A two-dimensional donor in a lens-shaped cavity

Hard parabolas keep an electron to r + z < 1 and r − z < 3, with H = −½∇² − 1/r, in effective atomic units. Enclose E, the lowest level that is odd in y, in the continuum (y, z) plane.

Bounds are rounded outwards (lower ones down, upper ones up), as are the least and greatest ratios before they are added. Gaps come from the printed numbers.

The cavity runs from z = −1.5 to 0.5, so the free atom gives E ≥ −2/9. The disc of radius 0.5 about the nucleus fits inside, so a local-energy bound in it gives E ≤ 25.22. The disc of radius 2 contains the cavity, so a local-energy bound in it gives E ≥ 0.7607.

With ξ = r + z, η = r − z and ψ = y f(ξ)g(η), r(H − ε)ψ/ψ = α(ξ) + β(η) − 1, where
  αf = −ξf″ − 1.5f′ − ½εξf,
  βg = −ηg″ − 1.5g′ − ½εηg.
For positive f and g that vanish at the wall, min α + min β ≥ 1 proves E ≥ ε, and max α + max β ≤ 1 proves E ≤ ε, since (H − ε)ψ/ψ then has one sign (Barta). Put ξ = t in f and η = 3t in g, with derivatives in t from now on. When a quotient's numerator and denominator are expanded in t^j(1 − t)^(n − j), it is a weighted mean of the ratios of their coefficients.

At ε = 3:
  αf = −t f″ − 1.5f′ − 1.5t f, and a finite α needs f″(1) = −(3/2)f′(1),
  f = (1 − t)(20 − 6t − 3t² + t³) = 20 − 26t + 3t² + 4t³ − t⁴,
  α = (39 − 6t − 9t² + 4.5t³ − 1.5t⁴)/(20 − 6t − 3t² + t³),
  with ratios 39/20 ≈ 1.950, 150/74 ≈ 2.027, 207/99 ≈ 2.091, 124.5/57 ≈ 2.184, 27/12 ≈ 2.250.
  6βg = −2t g″ − 3g′ − 27t g, and a finite β needs g″(1) = −(3/2)g′(1),
  g = (1 − t)(2 + 5t − 4t³ + t⁴) = 2 + 3t − 5t² − 4t³ + 5t⁴ − t⁵,
  β = (−9 − 13t − 10t² − 55t³ + 108t⁴ − 27t⁵)/[6(2 + 5t − 4t³ + t⁴)],
  with ratios −9/12 ≈ −0.750, −58/90 ≈ −0.644, −152/240 ≈ −0.633, −253/276 ≈ −0.917, −129/138 ≈ −0.935, −6/24 ≈ −0.250.
Since 1.95 − 0.94 > 1, E ≥ 3.

At ε = 3.5:
  αf = −t f″ − 1.5f′ − 1.75t f,
  f = (1 − t)(34 − 11t − 5t² + 2t³) = 34 − 45t + 6t² + 7t³ − 2t⁴,
  α = (67.5 − 22t − 16.75t² + 8.75t³ − 3.5t⁴)/(34 − 11t − 5t² + 2t³),
  with ratios 67.5/34 ≈ 1.985, 248/125 ≈ 1.984, 322.25/166 ≈ 1.941, 179.25/95 ≈ 1.887, 34/20 ≈ 1.700.
  βg = −(1/3)t g″ − 0.5g′ − 5.25t g,
  g = (1 − t)(3 + 9t + 6t² − 8t³ − 9t⁴ + 9t⁵ − 2t⁶) = 3 + 6t − 3t² − 14t³ − t⁴ + 18t⁵ − 11t⁶ + 2t⁷,
  β = (−3 − 13.75t + 3.75t² + 25.5t³ − 66t⁴ + 82.25t⁵ − 47.25t⁶ + 10.5t⁷)/(3 + 9t + 6t² − 8t³ − 9t⁴ + 9t⁵ − 2t⁶),
  with ratios −3/3 ≈ −1.000, −34.75/30 ≈ −1.158, −141.75/123 ≈ −1.152, −267/262 ≈ −1.019, −306.5/304 ≈ −1.008, −194.5/192 ≈ −1.013, −63.5/62 ≈ −1.024, −8/8 ≈ −1.000.
Since 1.99 − 1.00 < 1, E ≤ 3.5.

Polynomials fitted to flatten α and β do better, and are checked exactly. Numerical solutions guide the fits and each ε. The ranges are taken at ε ≈ E, and gaps are relative to the rise 3.60 above the free level. Degree 2 gave no enclosure.
degree | range of α | range of β | lower | upper | relative gap | seconds
3 | 0.26 | 0.70 | 2.6 | 4.8 | 0.61 | 0.1
4 | 0.0044 | 0.50 | 3.05 | 3.77 | 0.20 | 0.1
6 | 3.0e-5 | 0.016 | 3.369 | 3.391 | 0.0061 | 0.09
8 | 8.7e-8 | 2.6e-4 | 3.37953 | 3.37988 | 9.7e-5 | 0.1
11 | 6.2e-12 | 3.3e-7 | 3.37970340 | 3.37970383 | 1.2e-7 | 0.2
15 | 1.3e-15 | 1.0e-11 | 3.379703613523 | 3.379703613540 | 4.7e-12 | 0.2
α and β approach the separation constants 1.977 and −0.977 (uncertified).

Varying the limit on r + z:
limit on r + z | lower | upper
0.7 | 4.92644 | 4.92645
0.9 | 3.79510 | 3.79511
1 | 3.37970 | 3.37971
1.4 | 2.26008 | 2.26009